Temple's inequality for a particle on the 4-sphere

(a) A particle on the unit 4-sphere has H = −∇² + V with V = (1/4) cos θ + 2 cos²θ (ħ²/2m = 1), where θ is the angle from a pole. E₀ is its lowest energy. Enclose E₀ from the mean and variance of H in simple states, with a proved bound on the next level.
(b) As in (a), with V = (1/4) cos θ + 9 cos²θ.

Bounds are rounded outwards (lower ones down, upper ones up), ρ is rounded down, and energy variances are rounded up. Gaps and percentages come from the rounded numbers as printed.

(a) The ground state has no node, so work among functions of θ alone. Here ∇²ψ = ψ″ + 3ψ′ cot θ, with weight sin³θ. With c = cos θ ∈ [−1, 1], V = 2c² + c/4.

Let E₁ be the next level in this sector. Without V, level n is n(n + 3). Since
  V + 1/96 = 2c² + c/4 + 1/96 = 2(c + 1/16)² + 1/384 ≥ 0
min–max gives E₁ ≥ 4 − 1/96 = 383/96.

If E₁ ≥ ρ, then (H − E₀)(H − ρ) ≥ 0, so a state of mean energy η < ρ and variance σ² gives Temple's bounds η − σ²/(ρ − η) ≤ E₀ ≤ η. Take ρ = 31/8.

For ψ = 1, Hψ = 2c² + c/4. Averaging over the normalized measure, ⟨cⁿ⁺²⟩/⟨cⁿ⟩ = (n + 1)/(n + 5) and odd moments vanish, so ⟨c²⟩ = 1/5 and ⟨c⁴⟩ = 3/35. Then
  (ψ, Hψ) = ⟨2c² + c/4⟩ = 2/5
  ‖Hψ‖² = ⟨4c⁴ + c³ + c²/16⟩ = 12/35 + 1/80 = 199/560
so η = 2/5 and σ² = 199/560 − (2/5)² = 547/2800. Thus E₀ ≥ 2/5 − (547/2800)/(31/8 − 2/5) = 669/1946 > 0.343.

So 0.343 ≤ E₀ ≤ 0.400, a gap of 15% of the zero-point energy (0.388). Numerically (uncertified) E₀ ≈ 0.3801. On the same scale the lower bound misses it by 9.6%, and the upper by 5.1%. By Eckart's inequality this state has a squared overlap of at least (ρ − η)/(ρ − E₀) ≥ (139/40)/(31/8 − 0.343) ≥ 0.983 with the true one.

(b) With c = cos θ ∈ [−1, 1], V = 9c² + c/4.

Without V, level n is n(n + 3). Since
  V + 1/8 = 9c² + c/4 + 1/8 = 9(c + 1/72)² + 71/576 ≥ 0
min–max gives E₁ ≥ 4 − 1/8 = 31/8.

Take ρ = 31/8.

For ψ = 1, Hψ = 9c² + c/4. Averaging over the normalized measure, ⟨cⁿ⁺²⟩/⟨cⁿ⟩ = (n + 1)/(n + 5) and odd moments vanish, so ⟨c²⟩ = 1/5 and ⟨c⁴⟩ = 3/35. Then
  (ψ, Hψ) = ⟨9c² + c/4⟩ = 9/5
  ‖Hψ‖² = ⟨81c⁴ + 9c³/2 + c²/16⟩ = 243/35 + 1/80 = 779/112
so η = 9/5 and σ² = 779/112 − (9/5)² < 3.72. Thus E₀ ≥ 9/5 − 3.72/(31/8 − 9/5) = 3/415 > 0.0072.

For ψ = 1 − 2c²/3, (H − 2)ψ = −6c⁴ − c³/6 + 11c²/3 + c/4 − 2/3. With ⟨c⁶⟩ = 1/21 and ⟨c⁸⟩ = 1/33 as well,
  ‖ψ‖² = ⟨4c⁴/9 − 4c²/3 + 1⟩ = 4/105 − 4/15 + 1 = 27/35
  (ψ, (H − 2)ψ) = ⟨4c⁶ + c⁵/9 − 76c⁴/9 − c³/3 + 37c²/9 + c/4 − 2/3⟩ = 4/21 − 76/105 + 37/45 − 2/3 = −17/45
  ‖(H − 2)ψ‖² = ⟨36c⁸ + 2c⁷ − 1583c⁶/36 − 38c⁵/9 + 769c⁴/36 + 37c³/18 − 695c²/144 − c/3 + 4/9⟩ = 12/11 − 1583/756 + 769/420 − 139/144 + 4/9 = 7297/23760
so η = 2 + (−17/45)/(27/35) = 367/243 and σ² = (7297/23760)/(27/35) − (119/243)² < 0.159. Thus E₀ ≥ 367/243 − 0.159/(31/8 − 367/243) > 1.4430.

So 1.4430 ≤ E₀ ≤ 1.5103, a gap of 4.5% of the zero-point energy (1.51). Numerically (uncertified) E₀ ≈ 1.50334. On the same scale the lower bounds 0.0072 and 1.4430 miss it by 99% and 4.0%, and the upper bounds 1.8000 and 1.5103 by 20% and 0.46%. By Eckart's inequality the last state has a squared overlap of at least (ρ − η)/(ρ − E₀) ≥ (4597/1944)/(31/8 − 1.443) ≥ 0.972 with the true one.